Exactly solvable pieces for the spin-5/2 Heisenberg model on the square lattice

Spins 5/2 sit on the infinite square lattice. Its 2D cell has one site (A), and A(1,0) is A shifted by (1,0) cells. Each cell's two bonds are equivalent, with J = 1: A–A(1,0), A–A(0,1).
H = Σ J Sᵢ·Sⱼ counts each bond once, with ħ = 1. Bound the ground-state energy per site, e.

Decimal bounds are rounded outwards (lower ones down, upper ones up). Gaps and percentages come from the printed numbers.

Let c be the mean of ⟨S·S⟩ over the bonds. There are 2 bonds per site, so e = 2c. An operator inequality on a small piece, averaged over its symmetry copies, constrains c in any state. Minimizing e under such constraints gives a lower bound. A piece's sites are numbered as listed, and a sum of spins shares its letter with its quantum number.

Single bonds allow −35/4 ≤ c ≤ 25/4, so e ≥ −35/2, with the optimum c = −35/4.

Stars.
(a) On the four-arm star {A, A(1,0), A(−1,0), A(0,1), A(0,−1)}, K = S₂+S₃+S₄+S₅ and T = S₁+K give S₁·K = (1/2)T(T+1) − (1/2)K(K+1) − 35/8, with minimum −55/2 at (K, T) = (10, 15/2) (next −25 at (9, 13/2), then −45/2 at (8, 11/2)). Its four bonds give 4c ≥ −55/2, which the last optimum's −35 violates.
By (a), e = (1/2)(4c) ≥ −55/4, now at c = −55/8.

Complete multipartite pieces.
(b) On the square {A, A(1,1), A(1,0), A(0,1)} (opposite corners first), K = S₁+S₂, L = S₃+S₄ and T = K+L give K·L = (1/2)T(T+1) − (1/2)L(L+1) − (1/2)K(K+1), with minimum −30 at (K, L, T) = (5, 5, 0) (next −29 at (5, 5, 1)). Its four bonds give 4c ≥ −30, which the last optimum's −55/2 satisfies.
They gain nothing, as c = −55/8 still satisfies the one inequality kept for these pieces.

Trial states give upper bounds.
Put A up, reversing with each step along the first or second axis. Then 2 of 2 bonds are antiparallel, so c = −25/4 and e ≤ −25/2 = −12.5.
On each antiparallel bond, with i up and j down, now apply exp(−2iθ SˣᵢSʸⱼ), and write s = sin θ, u = cos θ. These gates commute, and a partner of spin S shortens a site's mean spin by u^(2S). Summing 2S over a site's partners gives m = 20. With g = uᵐ⁻¹, a gated bond's ⟨S·S⟩ is multiplied by gᵢgⱼ + s(gᵢ + gⱼ):
  c = −(25/4)u³⁸ − (25/2)su¹⁹
At s = 0.05, c ≈ −6.5700 and e ≤ −13.1400.

Each row keeps the pieces above it, except in the last column. Gaps run from the exact fractions above to the −13.1400 of the gated state, relative to its magnitude.
pieces added | inequalities kept for these pieces (the strongest for each left side) | e ≥ | gap | e ≥ from these and single bonds
single bonds | 2 | −17.5000 | 33% | −17.5000
stars | 1 | −13.7500 | 4.6% | −13.7500
complete multipartite pieces | 1 | −13.7500 | 4.6% | −15.0000
The last column also rests on:
  for complete multipartite pieces, e = (1/2)(4c) ≥ −15

So −13.7500 ≤ e ≤ −13.1400.